Lower bounds from smaller clusters, for charges (+4, −3, −3, +3) of masses (∞, 10, 1.5, 1) in a plane

Four point charges move in a continuous plane, with H = Σ pᵢ²/2mᵢ + Σᵢ<ⱼ qᵢqⱼ/rᵢⱼ and ħ = 1. Particles 1 to 4 have charges +4, −3, −3, +3 and masses ∞, 10, 1.5, 1. E is the bottom of the spectrum. Labels such as 12 name groups of particles. Bound E by splitting H.

Bounds are rounded outwards (lower ones down, upper ones up). Gaps, and percentages of them, come from the printed numbers.

If H is split into pieces, E is at least the sum of their ground energies. An attraction −g/r with kinetic energy νk²/2, where the momentum k is conjugate to the separation, has the ground energy −2g²/ν. An isolated pair has ν = 1/mᵢ + 1/mⱼ:
attracting pairs | g | ν | energy alone
12 | 12 | 0.1 | −2880
13 | 12 | 2/3 | −432
24 | 9 | 1.1 | −147.3
34 | 9 | 5/3 | −97.2

Drop the repulsions (14, 23) and divide each particle's kinetic energy equally among its attractions. Rounded down, the pairs get ν₁₂ = 0.05; ν₁₃ = 1/3; ν₂₄ = 0.55; ν₃₄ = 5/6, so E ≥ −2[144/0.05 + 144/(1/3) + 81/0.55 + 81/(5/6)] ≥ −7113.0. Better, particle 2 gives all to 12; 3 gives all to 13; 4 gives 0.5 to 24 and 0.5 to 34. Then ν₁₂ = 0.1; ν₁₃ = 2/3; ν₂₄ = ν₃₄ = 0.5, and E ≥ −2[144/0.1 + 144/(2/3) + 2 × 81/0.5] = −3960.0.

Any combination Σcₙpₙ with cⱼ − cᵢ = 1 (and c₁ = 0) is conjugate to the separation of i and j. A semidefinite program picks
k₁₂ = p₂ + 0.007p₃ + 0.076p₄, ν₁₂ = 0.0998
k₁₃ = p₃ + 0.173p₄, ν₁₃ = 0.593
k₂₄ = −0.013p₂ + 0.083p₃ + 0.987p₄, ν₂₄ = 0.642
k₃₄ = 0.001p₂ − 0.305p₃ + 0.695p₄, ν₃₄ = 0.733
To three decimals, Σνk² is 0.1p₂² + 0.666p₃² + 0.998p₄², and twice the kinetic energy is 0.1p₂² + 0.667p₃² + p₄². Unrounded, the latter minus the former is positive semidefinite. So E ≥ −2[144/0.0998 + 144/0.593 + 81/0.642 + 81/0.733] ≥ −3844.8.

A triple can also keep part of a repulsion. Each takes a positive part of the kinetic form, which fixes its three ν (rounded here, with their shares of the isolated values; the rest of each is spent in triples that lack that pair). Its energy is at least inf (hφ)/φ for its Hamiltonian h and any φ > 0 (Barta). Here log φ is a polynomial of 255 terms in compactified distances, and Bernstein expansions verify the infimum. With optimized shares:
123: potential −6.24/r₁₂ − 9.48/r₁₃ + 9/r₂₃, with ν₁₂ = 0.05197 (52%), ν₁₃ = 0.23739 (36%), ν₂₃ = 0.27475 (36%). Its pair 12 alone would have −1498, and the triple is above −1507.01.
124: potential −5.76/r₁₂ − 9/r₂₄ + 8.88/r₁₄, with ν₁₂ = 0.04803 (48%), ν₂₄ = 0.19413 (18%), ν₁₄ = 0.12362 (12%). Its pair 12 alone would have −1382, and the triple is above −1387.34.
134: potential −2.52/r₁₃ − 9/r₃₄ + 3.12/r₁₄, with ν₁₃ = 0.3883 (58%), ν₃₄ = 1.6399 (98%), ν₁₄ = 0.6961 (70%). Its pair 34 alone would have −98.79, and the triple is above −99.95.
No attraction goes to 234. So E ≥ −1507.01 − 1387.34 − 99.95 ≥ −2994.3.

From above, 200 correlated Gaussians give E ≤ −2979.0, in ball arithmetic. Relative to that energy:
pieces | E ≥ | gap | seconds
pairs, equal shares | −7113.0 | 139% | –
pairs, tuned shares | −3960.0 | 33% | –
pairs, mixed momenta | −3844.8 | 29% | 0.06
triples | −2994.3 | 0.51% | 160
Thus −2994.3 ≤ E ≤ −2979.0, from the row for triples. Triples close 98% of the gap that pairs leave.

The rest is uncertified. The triples' own trial energies add up to −2981.0, so up to about 87% of their gap comes from bounding them, and the rest from the splitting. With the repulsions dropped, the best triples would give about −3800. In the Gaussian state the repulsion is 91.9 (14) and 103 (23), or 23% of the pairs' gap of 865.8. Each triple's mean in that state exceeds its bound. The last column is the loss, relative to |E|, of the best splitting without that triple and its copies.
triple | mean | excess, over all copies | loss without it
123 | −1501.09 | 5.92 | 12%
124 | −1380.27 | 7.07 | 5.8%
134 | −97.69 | 2.26 | 1.3%

The relaxations' optimal ⟨1/r⟩, beside the Gaussian state's:
pairs | coupling | pairs' optimum | triples' optimum | Gaussians
12 | −12 | 481 | 480 | 480
13 | −12 | 80.9 | 17 | 11.6
14 | +12 | dropped | 9.3 | 7.66
23 | +9 | dropped | 16 | 11.4
24 | −9 | 56.1 | 9.8 | 7.69
34 | −9 | 49.1 | 20 | 20.7